The terms of spin 7/2 of g⁹ with contact repulsion: a test of Hund's first rule by pair counting

Nine spin-½ fermions occupy the 18 states of one l = 4 shell, without spin–orbit coupling. With n_λ the number of pairs of orbital angular momentum λ,
H = 100 n₀ + 26 n₂ + 16 n₄ + 14 n₆ + 20 n₈,
scaled and rounded from a contact repulsion. Bound E, the lowest of the eight terms of spin 7/2, and compare it with the term that Hund's rules pick.

Bounds are rounded outwards (lower ones down, upper ones up), and the certificate's collected terms down. Gaps and percentages come from the printed numbers.

Hund's term ¹⁰S occurs once and contains the determinant with m = 4, …, −4 up. That has n₁ = 3, n₃ = 7, n₅ = 11 and n₇ = 15, so E(¹⁰S) = 0. Likewise m = 4, 3, 2, 1, 0, −1, −2, −3 up and m = 4 down is a ⁸L state with n₁ = 12/5, n₂ = 3/11, n₃ ≈ 6.02, n₄ ≈ 0.902, n₅ = 380/39, n₆ = 79/55, n₇ ≈ 13.33 and n₈ ≈ 1.89, so, from the unrounded numbers, E ≤ 79.5.

Minimizing ⟨H⟩ over mean n_λ ≥ 0, under conditions that every state obeys, bounds E from below. Of the 36 pairs, spin 7/2 makes Y = n₁ + n₃ + n₅ + n₇ = S(S + 1)/2 + 3·9·7/8 = 63/2 triplets. So E ≥ 63.0, at n₁ = 63/2 and n₆ = 9/2. The squares of the charge and spin multipoles of rank k ≤ 8 can't be negative: G_k = 9 + 2 Σ R_k n_λ ≥ 0 and G′_k = 27 + 2 (Σ_(λ odd) − 3 Σ_(λ even)) R_k n_λ ≥ 0, with the 6j symbol R_k = 9(−1)^λ{4 4 λ; 4 4 k}. With v particles unpaired (the seniority), the quasi-spin Casimir gives n₀ = (9 − v)(11 − v)/36. The levels divide into 4 with v = 7 and 4 with v = 9, so n₀ ≤ 2/9.

Each step imposes the violated condition that raises the bound most. Bounds come from the unrounded minima.
1. G₁ = 9 − (20 n₀ + 19 n₁ + 17 n₂ + 14 n₃ + 10 n₄ + 5 n₅ − n₆ − 8 n₇ − 16 n₈)/10 is −50.4 there. Imposing G₁ ≥ 0 gains nothing, but moves the minimum to n₅ = 693/26, n₆ = 9/2 and n₇ = 63/13.
2. G₂ = 9 + (1540 n₀ + 1309 n₁ + 883 n₂ + 334 n₃ − 230 n₄ − 665 n₅ − 791 n₆ − 392 n₇ + 784 n₈)/770 is −21.1 there. Imposing G₂ ≥ 0 gains nothing, but moves the minimum to n₁ = 43/6, n₅ = 153/13, n₆ = 9/2 and n₇ = 490/39.
3. G₃ = 9 − (770 n₀ + 539 n₁ + 167 n₂ − 191 n₃ − 365 n₄ − 245 n₅ + 119 n₆ + 392 n₇ − 196 n₈)/385 is −85/11 there. Imposing G₃ ≥ 0 gains nothing, but moves the minimum to n₁ = 3/2, n₃ = 119/11, n₅ = 68/13, n₆ = 9/2 and n₇ ≈ 13.95.
4. G₇ = 9 − (1430 n₀ − 572 n₁ − 364 n₂ + 728 n₃ − 560 n₄ + 260 n₅ − 76 n₆ + 13 n₇ − n₈)/715 is −2.49 there. Imposing G₇ ≥ 0 gives E ≥ 65.0, at n₁ = 69/34, n₃ ≈ 9.13, n₄ ≈ 1.01, n₅ ≈ 6.13, n₆ ≈ 3.49 and n₇ ≈ 14.21. In its place, G₄ (which was −4.4) would give 64.8.
5. G₄ = 9 + (2002 n₀ + 1001 n₁ − 299 n₂ − 949 n₃ − 467 n₄ + 581 n₅ + 721 n₆ − 784 n₇ + 196 n₈)/1001 is −3.16 there. Imposing G₄ ≥ 0 gives E ≥ 65.1, at n₁ = 123/50, n₃ = 427/50, n₄ ≈ 0.220, n₅ = 94/13, n₆ ≈ 4.00, n₇ = 345/26 and n₈ ≈ 0.282.
Now all 17 hold. For a certificate, subtract the conditions with rounded multipliers, collect terms, and give all 36 pairs the lowest coefficient:
H ≥ H − 1.266 G₁ − 1.475 G₂ − 1.448 G₃ − 0.7939 G₇ − 0.03429 G₄ + 14.47 (Y − 63/2)
≥ −500.960 + 103.997 n₀ + 15.725 n₁ + 26.694 n₂ + 15.725 n₃ + 15.728 n₄ + 15.724 n₅ + 15.727 n₆ + 15.723 n₇ + 15.727 n₈
≥ −500.960 + 36·15.723 ≥ 65.0. The unrounded certificate, which isn't printed, proves the stronger 65.1.

The best S = 7/2 vector in 9 determinants, with n_λ ≈ 0, 2.95, 0.24, 6.39, 1.15, 9.25, 2.19, 12.91, 0.93, gives E ≤ 73.8. Its excess of 8.8 over 65.0 comes from the certificate's terms (multiplier times value in the unrounded state), led by 10.971·0.237 for n₂ (30%), 1.448·1.57 for G₃ (26%), 0.7939·2.51 for G₇ (23%), 1.475·0.853 for G₂ (14%) and 1.266·0.300 for G₁ (4%). The other 3% is rounding and smaller terms. The linear program (3 ms) leaves a gap of 12% of 73.8, that vector's distance to ¹⁰S. For O cubic in the fermion operators, O†O + OO† ≥ 0 has no three-body part. These T1 and T2 conditions (0.1 s) raise the bound to 71.1 (gap 3.7%).
So 71.1 ≤ E − E(¹⁰S) ≤ 73.8, with the lower bound from the run with T1 and T2, whose own certificate isn't printed. The terms of spin 7/2 obey Hund's first rule, as the sum rules already show.

Lower and upper bounds on the lowest term of each spin, measured from ¹⁰S:
S | how many | linear program | + T1, T2 | at most
9/2 | 1 | 0.0 | 0.0 | 0.0
7/2 | 8 | 65.1 | 71.1 | 73.8
5/2 | 95 | 116.4 | 126.4 | 131.1
3/2 | 396 | 154.7 | 166.0 | 170.8
1/2 | 570 | 177.6 | 189.7 | 195.6
The ground state has S = 9/2, and a change of spin costs at least 71.1.